A lower bound on the ³P energy of Tc³⁵⁺ from three moments of the distance between electrons

In Tc³⁵⁺, N = 8 electrons move around a fixed nucleus of charge Z = 43. In atomic units their nonrelativistic Hamiltonian is H = Σ h_i + Σ 1/r_ij, with h = −½∇² − Z/r and the second sum over the 28 pairs. We bound E, the lowest energy with total spin S = 1, orbital angular momentum L = 1 and even parity, in the continuum and not just in a basis set. H conserves those and the z components of S and L, so we fix them all. States and levels of H always mean those of this sector. Working is shown rounded, but the final bounds have been verified in interval arithmetic from the exact integrals. Bounds on E are rounded outwards, and the windows between them come from the printed numbers. Some other working uses unrounded values, so its last digits may not match, and a number printed as zero may only be small.

Shells and pairs
The levels of h are −Z²/2n², which is −924.5 for the K shell (1s) and −231.125 for the L shell (2s and 2p). Call everything orthogonal to them external, or X. There h ≥ −Z²/18 = −102.7. The lowest occupation of the shells is K²L⁶, with a one-electron energy of −(7/4)Z² = −3235.75. Its only ³P term comes from the configuration 1s² 2s² 2p⁴.

The mean of any function of r₁₂ in a pair state is a combination of the direct and exchange radial integrals F^k and G^k of its k-th Legendre component. For Z = 1 these are:
integral | r₁₂ | 1/r₁₂ | 1/r₁₂²
F⁰(1s,1s) | 35/16 | 5/8 | 2/3
F⁰(1s,2s) | 1007/162 | 17/81 | 0.09007
G⁰(1s,2s) | −896/19683 | 16/729 | 512/10935
F⁰(1s,2p) | 2549/486 | 59/243 | 0.08833
G¹(1s,2p) | −896/2187 | 112/2187 | 256/3645
F⁰(2s,2s) | 2167/256 | 77/512 | 4/105
F⁰(2s,2p) | 2001/256 | 83/512 | 17/420
G¹(2s,2p) | −837/256 | 45/512 | 3/56
F⁰(2p,2p) | 1815/256 | 93/512 | 11/210
F²(2p,2p) | −165/256 | 45/512 | 2/21

They scale as 1/Z, Z and Z². Here are the pair states at Z = 43, with the mean number of pairs that the ³P term has in each.
pair | number | integrals | ⟨r₁₂⟩ | ⟨1/r₁₂⟩ | ⟨1/r₁₂²⟩
1s² ¹S | 1 | F⁰ | 0.05087 | 26.88 | 1233
1s2s ¹S | 1 | F⁰ + G⁰ | 0.1435 | 9.968 | 253.1
1s2s ³S | 3 | F⁰ − G⁰ | 0.1456 | 8.081 | 79.96
1s2p ¹P° | 2 | F⁰ + (1/3)G¹ | 0.1188 | 11.17 | 206.6
1s2p ³P° | 6 | F⁰ − (1/3)G¹ | 0.1251 | 9.706 | 120.0
2s² ¹S | 1 | F⁰ | 0.1969 | 6.467 | 70.44
2s2p ¹P° | 2 | F⁰ + (1/3)G¹ | 0.1564 | 8.230 | 107.9
2s2p ³P° | 6 | F⁰ − (1/3)G¹ | 0.2071 | 5.711 | 41.82
2p² ¹S | 1/3 | F⁰ + (2/5)F² | 0.1589 | 9.322 | 167.3
2p² ³P | 4 | F⁰ − (1/5)F² | 0.1679 | 7.055 | 61.63
2p² ¹D | 5/3 | F⁰ + (1/25)F² | 0.1643 | 7.962 | 103.9
The pairs 2s² ¹S and 2p² ¹S have the same symmetry. The element between them, −G¹(2s,2p)/√3, is 0.04390 for r₁₂ and −2.182 for 1/r₁₂.

The upper bound
Summed over the pairs, the repulsion is 26.88 + 9.968 + 3·8.081 + 2·11.17 + 6·9.706 + 6.467 + 2·8.230 + 6·5.711 + (1/3)·9.322 + 4·7.055 + (5/3)·7.962 = 243.5, so the hydrogenic state has the energy −2992.3. With Z − q in place of Z in its orbitals, it has −(7/4)(Z² − q²) + 5.662(Z − q). That is least at q = 1.62, and gives E ≤ −2996.8. Hydrogenic orbitals with the separate charges 42.6 for 1s, 41.1 for 2s and 39.7 for 2p, made orthogonal in order of n, give E ≤ −2999.4.

A first lower bound
Bazley's inequality says that 1/r₁₂ ≥ Π(Π r₁₂ Π)⁻¹Π for any projector Π on pair states. For each pair we may choose Π according to where the other electrons are, since that commutes with everything that acts on the pair. Take Π to project on the KK, KL or LL pair states, whichever makes the number of K electrons 2. The resulting Hamiltonian conserves the occupation of the shells. With two K electrons, each pair within the K and L shells keeps a repulsion of 1/⟨r₁₂⟩. The exception is 2s² ¹S with 2p² ¹S, whose 2 × 2 matrix has to be inverted. That gives them 5.413 and 6.707, with −1.496 between them. All other pairs keep nothing.

In K²L⁶ the repulsion kept is 19.66 + 6.969 + 3·6.867 + 2·8.418 + 6·7.990 + 5.413 + 2·6.393 + 6·4.828 + (1/3)·6.707 + 4·5.957 + (5/3)·6.087 = 195.4, which gives an energy of −3040.4. In K²L⁵X, the K and L electrons must have spin 1/2 or 3/2. Of such terms, 1s² 2s² 2p³ ⁴S° keeps the least repulsion, 19.66 + 6.969 + 3·6.867 + (3/2)·8.418 + (9/2)·7.990 + 5.413 + (3/2)·6.393 + (9/2)·4.828 + 3·5.957 = 150.4. In the same way, each other occupation that occurs in the sector has a floor under its energy.
occupation | one-electron energy ≥ | lowest term | repulsion kept | floor
K²L⁵X | −3107.3 | 1s² 2s² 2p³ ⁴S° | 150.4 | −2956.9
K²L⁴X² | −2978.9 | 1s² 2s² 2p² with 1s² 2p⁴ ³P | 111.8 | −2867.2
KL⁶X | −2414.0 | – | 0 | −2414.0
KL⁵X² | −2285.6 | – | 0 | −2285.6
L⁷X | −1720.6 | – | 0 | −1720.6
L⁶X² | −1592.2 | – | 0 | −1592.2
Of the remaining occupations that symmetry doesn't rule out, K²L³X³ has the lowest floor, −2771.5.
Every floor is higher, so E ≥ −3040.4.

Spending the spare energy
The other occupations have energy to spare, and we can trade it for more repulsion in the lowest one. Write V = 1/r₁₂, W = Π(Π r₁₂ Π)⁻¹Π and Q = 1 − Π. Bazley's inequality loses Δ = ΠVΠ − W. For any operator Y, expanding (1 − r₁₂Y)†V(1 − r₁₂Y) ≥ 0 gives V ≥ Y + Y† − Y†r₁₂Y. With Y = (1 − τ)W + τVΠ, that is V ≥ ΠVΠ − (1 − τ)²Δ + τ(QVΠ + ΠVQ). The last term takes the pair out of Π, and we remove it by completing a square with any κ > 0:
V ≥ ΠVΠ − (1 − τ)²Δ − τ²σ²/κ − κQ, where σ² = ΠV²Π − (ΠVΠ)².
The best τ is Δκ/(Δκ + σ²), which recovers τΔ. In return, a pair that is outside Π now attracts with strength κ. We use this only where the other electrons' shells are those of K²L⁶ less a pair in Π, with its own κ and τ for KK, KL and LL pairs, and keep Bazley's inequality elsewhere.

For example, 1s2p ³P° has Δ = 9.706 − 1/0.1251 = 1.72 and σ² = 120.0 − 9.706² = 25.8. For small κ a class of pairs recovers about κΔ²/σ². Summed over the pairs:
pairs | Δ | σ² | Δ²/σ²
KK | 7.22 | 510 | 0.10
KL | 22.4 | 516 | 0.98
LL | 18.4 | 300 | 1.1

Each other occupation pays for every pair whose removal leaves the same shells as removing a pair from K²L⁶. Its spare energy, the height of its floor above −3040.4, has to cover both that payment and the gain in the bound.
occupation | spare energy | payment
K²L⁵X | 83.4 | 2κ_KL + 5κ_LL
K²L⁴X² | 173.2 | κ_LL
KL⁶X | 626.4 | κ_KK + 6κ_KL
KL⁵X² | 754.8 | κ_KL
L⁷X | 1320 | 7κ_KK
L⁶X² | 1448 | κ_KK

The occupation with the least to spare for each payment is K²L⁵X. A unit of its spare energy buys at first 0.98/2 = 0.49 from KL pairs or 1.1/5 = 0.23 from LL pairs. It pays nothing for KK pairs, so only the other occupations limit κ_KK. We optimize the prices in several forms, to two digits, and note which occupation has the least left over.
form | κ_KK | κ_KL | κ_LL | least left over | gain
all equal | 9.8 | 9.8 | 9.8 | K²L⁵X | 14.5
only KK pairs | 180 | 0 | 0 | L⁷X | 5.2
only KK and KL pairs | 180 | 32 | 0 | K²L⁵X | 18.2
only KK and LL pairs | 180 | 0 | 14 | K²L⁵X | 13.4
all free | 180 | 20 | 4.6 | K²L⁵X | 19.7

The proof
KK pairs: σ²/κ is 510/180 = 2.84, so take τ = 0.72 ≈ 7.22/(7.22 + 2.84). The loss is 0.28²·7.22 + 0.72²·2.84 = 2.04.
KL pairs: σ²/κ is 516/20 = 25.8, so take τ = 0.47 ≈ 22.4/(22.4 + 25.8). The loss is 0.53²·22.4 + 0.47²·25.8 = 12.0.
LL pairs: σ²/κ is 300/4.6 = 65.1, so take τ = 0.22 ≈ 18.4/(18.4 + 65.1). The loss is 0.78²·18.4 + 0.22²·65.1 = 14.4.
So K²L⁶ keeps a repulsion of 243.5 − 28.4 = 215.1, for an energy of −3020.7. After paying, the lowest other floors are −2956.9 − 2·20 − 5·4.6 = −3019.9 for K²L⁵X, −1720.6 − 7·180 = −2980.6 for L⁷X and −2867.2 − 4.6 = −2871.8 for K²L⁴X².

Result
−3020.7 ≤ E ≤ −2999.4. The window of 21.3 is 8.7% of the hydrogenic state's repulsion, where Bazley's inequality alone left 41.0.